Thermal magnetization of the spin-½ transverse-field Ising antiferromagnet on the orthogonal-dimer chain at T = 5

The infinite orthogonal-dimer chain has sites A, B, C and D in each cell (x). With a bare letter meaning cell 0, the bonds of type 1 are the translates of A–B, A–C, B–D and C–D; those of type 2 are the translates of A–D(−1) and B–C. Each site has Pauli matrices X, Y, Z, and H is the sum of XᵢXⱼ over bonds of type 1, (1/2) XᵢXⱼ over bonds of type 2 and −2 Zᵢ over sites. Bound ⟨Z₁⟩, where spin 1 is on A, in any equilibrium state at temperature T = 5 that has all of H's symmetries.

Bounds are rounded outwards (lower ones down, upper ones up), unless marked "about". Gaps come from the printed numbers.

In equilibrium no local operator a can lower the free energy, which gives the energy–entropy balance ⟨a†[H,a]⟩/T ≥ ⟨a†a⟩ ln(⟨a†a⟩/⟨aa†⟩). The right side is convex, and so at least its tangent (1 + t)⟨a†a⟩ − c⟨aa†⟩ whenever c ≥ eᵗ.

Number the nearby sites 2 = B, 3 = C, 4 = D(−1), 5 = D. Then [H, X₁] = −4iY₁ and [H, Z₁] = −2iY₁X₂ − 2iY₁X₃ − iY₁X₄, and so on. Symmetry, with complex conjugation, reduces the averages needed below to m₁ = ⟨Z₁⟩, m₂ = ⟨X₁X₂⟩ and m₃ = ⟨X₁X₄⟩. Each inequality is scaled to whole numbers.

For a lower bound:
a = X₁ + iY₁ has ⟨a†a⟩ = 2 − 2m₁, ⟨aa†⟩ = 2 + 2m₁ and ⟨a†[H,a]⟩ = −8 + 8m₁ − 4m₂ − m₃, and with t = −1/8, c = 23/26 gives −411 + 1331m₁ − 208m₂ − 52m₃ ≥ 0.
As no m exceeds 1 in size, m₁ ≥ 151/1331, about 0.113.

For an upper bound:
a = X₁ − iY₁ has ⟨a†a⟩ = 2 + 2m₁, ⟨aa†⟩ = 2 − 2m₁ and ⟨a†[H,a]⟩ = 8 + 8m₁ − 4m₂ − m₃, and with t = 1, c = 11/4 gives 31 − 79m₁ − 8m₂ − 2m₃ ≥ 0.
As no m exceeds 1 in size, m₁ ≤ 41/79, about 0.519.

Imposing this for every a on k connected sites, at 12 equally spaced t up to ±1.1, with stationarity and positive density matrices on k + 1 sites, is a semidefinite program. Gaps are relative to a 14-site cluster's uncertified 0.37.
k | shapes of k sites | unknown averages | m₁ ≥ | m₁ ≤ | gap | time
1 | 2 | 11 | 0.209 | 0.485 | 75% | 0.3 s
2 | 3 | 34 | 0.323 | 0.401 | 21% | 0.3 s
3 | 3 | 154 | 0.345 | 0.390 | 12% | 3 s

At k = 3, the range is [−0.993, 0.993] without the balance inequalities, [0.345, 0.633] with only the negative t, [0.262, 0.390] with only the positive t, and [0.341, 0.390] with four t up to ±0.9. Leaving out stationarity gives [0.333, 0.397]. At other temperatures, with the t spaced to suit, it is [0.097, 0.102] at T = 20, [0.189, 0.202] at T = 10, [0.547, 0.664] at T = 5/2 and [0.707, 0.880] at T = 5/4.